An infinite checkered ladder of SnGe, with a cell of 9.9 bohr and model ions

The chain runs along x with period a = 9.9 bohr, and each cell holds Sn at (0, 2.5, 0), (1/2, −2.5, 0) and Ge at (0, −2.5, 0), (1/2, 2.5, 0), given as (x/a, y, z) with y and z in bohr. The atoms are clamped model ions, with Z = 4, r_c = 1.1 for Sn, and Z = 4, r_c = 0.95 for Ge. They repel as point charges, and attract an electron by −Z[erf(2r/r_c + 2) + erf(2r/r_c − 2)]/2r. Electrons, N = 16 per cell, move in all of three-dimensional space with kinetic energy p²/2 and repulsion 1/r (atomic units). Bound the ground-state energy per cell, e, in the limit of long periodic supercells. Then do the same for a second geometry (alternating linear chain), with N = 8. That chain runs along x with period a = 9.4 bohr, and each cell holds Sn at (0, 0, 0) and Ge at (1/2, 0, 0), given as (x/a, y, z) with y and z in bohr.

Bounds are rounded outwards (lower ones down, upper ones up). Gaps, percentages and bounds on energy differences come from the printed numbers.

From below. Replace the repulsion by erf(r/s)/r with s = 2, which is smaller and has a positive Fourier transform. Its energy then lies above its tangent at any reference charge (Onsager). Neutralize each ion by Gaussian clouds ∝ exp(−r²/w²), with the charges Sn 2.2 (w = 2.3) + 1.8 (w = 2.2); Ge 2.3 (w = 1.9) + 1.7 (w = 2). The electrons become independent, and a cloud of charge q adds q erf(r/√(w² + s²))/r to its ion's potential, which makes it short-ranged:

r | 0.6 | 1 | 2 | 4 | 6
Sn | 0.82 | −0.15 | −0.68 | −0.061 | −0.0033
Ge | 0.60 | −0.68 | −0.62 | −0.043 | −0.0016

The constants per cell are −N/(s√π) = −4.514 for the electrons' self-energy, −10.109 for the clouds', and 1.025 from the leftover repulsions Σqq′ erfc(d/√(w² + w′² + s²))/d between sites at distance d. They come from these pairs, at unrounded d:

pair | d | number per cell | energy
Sn–Ge | 4.950 | 4 | 0.659
Sn–Ge | 5.000 | 2 | 0.312
Sn–Sn | 7.036 | 2 | 0.037
Ge–Ge | 7.036 | 2 | 0.016
others | – | – | 0.0009

Neumann walls can only lower the levels, so cut space at a centred tube of cross-section 17 × 12. Outside it the potential exceeds −0.0097, so nothing there lies below the Fermi level, −0.0834. Each screened ion's potential is negative from the walls on, so adding its mirror images lowers the potential inside and makes it periodic. Those bands are certified with 4551 cosine and plane waves, where a Schur complement for the others costs 0.0028, and on 15 k-points, where concavity in k costs 0.0036. With both allowances they sum to at least −4.276, and the occupied ones, with all but the farthest waves' part of that complement, are:

band | parity | near k = 0 | sampled range | electrons | energy
1 | even in z | −0.499 | −0.499 to −0.456 | 2 | −0.968
2 | even in z | −0.419 | −0.456 to −0.419 | 2 | −0.857
3 | even in z | −0.306 | −0.353 to −0.306 | 2 | −0.676
4 | even in z | −0.258 | −0.338 to −0.239 | 2 | −0.570
5 | even in z | −0.215 | −0.236 to −0.140 | 2 | −0.372
6 | even in z | −0.188 | −0.188 to −0.132 | 2 | −0.324
7 | even in z | −0.174 | −0.174 to −0.038 | 1.6 | −0.191
8 | odd in z | −0.153 | −0.153 to −0.106 | 2 | −0.275
9 | odd in z | −0.080 | −0.106 to −0.069 | 0.4 | −0.039
The energies total −4.272. Concavity, the farthest waves and rounding take off another 0.004.

From above. Take Bloch orbitals that vanish on the walls (3986 waves, periodic parts frozen around each of 5 k-points). Confining the electric field to the tube can only raise its energy (Thomson), which bounds the electrostatics by an Ewald sum over mirror images, whose cores only repel. The freezing damps exchange at separation r by no more than a factor 1 − (r/27)², and what lies beyond is negative and dropped.

trial state | kinetic | ions and Hartree ≤ | exchange ≤ | e ≤ | time
unpolarized | 4.796 | −15.460 | −3.559 | −14.22 | 9 s

The lower bound depends on the clouds as follows, each with its own s. The sums list the three constants in the order above, and gaps are relative to the trial state's exchange energy.

clouds | s | constants + bands | e ≥ | gap to −14.22, over 3.559 | time
points (w = 0) | 2.7 | −3.343 − 13.373 + 0.182 − 2.998 | −19.54 | 149% | 18 s
Sn 4 (w = 2.3); Ge 4 (w = 1.9) | 2 | −4.514 − 10.118 + 1.033 − 4.278 | −17.88 | 103% | 19 s
Sn 2.2 (w = 2.3) + 1.8 (w = 2.2); Ge 2.3 (w = 1.9) + 1.7 (w = 2) | 2 | −4.514 − 10.109 + 1.025 − 4.276 | −17.88 | 103% | 19 s

At fixed clouds, s trades two losses, measured here in the best trial state: the dropped repulsion erfc(r/s)/r, mirror images included, and the energy of the density's fluctuations about its mean.

s | dropped repulsion | fluctuations | constants + bands | e ≥
0.9 | 0.317 | 6.74 | −10.030 − 11.695 + 0.478 − 0.877 | −22.13
1.4 | 0.785 | 3.45 | −6.448 − 11.040 + 0.660 − 1.877 | −18.71
2 | 1.63 | 1.88 | −4.514 − 10.109 + 1.025 − 4.276 | −17.88
2.5 | 2.54 | 1.26 | −3.611 − 9.316 + 1.469 − 6.860 | −18.32
3 | 3.59 | 0.892 | −3.009 − 8.562 + 2.045 − 9.736 | −19.27

The walls can also be moved in. The spreads are the electrons' uncertified rms y and z.

tube | potential outside ≥ | e ≥ (Neumann) | spread | e ≤ (Dirichlet) | spread
12 × 7 | −0.41 | −20.35 | some at the floor | −13.43 | 2.77, 1.26
15 × 10 | −0.049 | −17.92 | 2.82, 1.52 | −14.14 | 2.88, 1.50
17 × 12 | −0.0097 | −17.88 | 2.79, 1.48 | −14.22 | 2.91, 1.55

So −17.88 ≤ e ≤ −14.22, a gap of 0.229 per electron. Per cell it is 103% of the trial exchange energy and 26% of the upper bound's size. Narrowing the tube to 12 × 7 costs 2.47 below and 0.79 above, and there the proved floor outside, which is not sharp, limits the Fermi level. At s = 2 the two losses make up 44.5% and 51.4% of the gap, and the band sum's allowances 0.2%, which leaves 3.9% for the rest.

The second chain. With s = 2 and the clouds Sn 4 (w = 2.3); Ge 4 (w = 2), the pair terms include 0.465 from 2 Sn–Ge at 4.700. In a tube of 12 × 12, the floor outside is −0.0054 and the bands fill to −0.104:

band | parity | near k = 0 | sampled range | electrons | energy
1 | even in y, even in z | −0.468 | −0.468 to −0.441 | 2 | −0.912
2 | even in y, even in z | −0.252 | −0.368 to −0.252 | 2 | −0.638
3 | even in y, even in z | −0.216 | −0.216 to 0.007 | 1 | −0.174
4 | odd in y, even in z | −0.129 | −0.129 to −0.085 | 1.5 | −0.178
5 | even in y, odd in z | −0.129 | −0.129 to −0.085 | 1.5 | −0.178
The energies total −2.080. Concavity, the farthest waves and rounding take off another 0.003.

trial state | kinetic | ions and Hartree ≤ | exchange ≤ | e ≤ | time
unpolarized | 2.336 | −7.667 | −1.720 | −7.05 | 2 s

clouds | s | constants + bands | e ≥ | gap to −7.05, over 1.720 | time
points (w = 0) | 2.9 | −1.556 − 6.226 + 0.149 − 2.003 | −9.64 | 151% | 2 s
Sn 4 (w = 2.3); Ge 4 (w = 2) | 2 | −2.257 − 4.970 + 0.466 − 2.083 | −8.85 | 105% | 2 s
Sn 2.2 (w = 2.2) + 1.8 (w = 2.4); Ge 2.3 (w = 2) + 1.7 (w = 1.9) | 2 | −2.257 − 5.015 + 0.452 − 2.024 | −8.85 | 105% | 2 s

s | dropped repulsion | fluctuations | constants + bands | e ≥
0.9 | 0.146 | 3.42 | −5.015 − 5.716 + 0.249 − 0.498 | −10.98
1.4 | 0.357 | 1.77 | −3.224 − 5.409 + 0.324 − 0.999 | −9.31
2 | 0.725 | 0.973 | −2.257 − 4.970 + 0.466 − 2.083 | −8.85
2.5 | 1.10 | 0.652 | −1.805 − 4.592 + 0.628 − 3.208 | −8.98
3 | 1.53 | 0.464 | −1.505 − 4.229 + 0.825 − 4.415 | −9.33

tube | potential outside ≥ | e ≥ (Neumann) | spread | e ≤ (Dirichlet) | spread
7 × 7 | −0.22 | −9.31 | some at the floor | −6.48 | 1.27, 1.27
10 × 10 | −0.027 | −8.88 | 1.59, 1.59 | −6.99 | 1.55, 1.47
12 × 12 | −0.0054 | −8.85 | 1.58, 1.58 | −7.05 | 1.53, 1.62

So −8.85 ≤ e ≤ −7.05, a gap of 0.225 per electron. Per formula unit (2 in the first cell and 1 in the second), the second energy minus the first lies between −1.74 and 1.89, though the upper bounds alone differ by 0.06.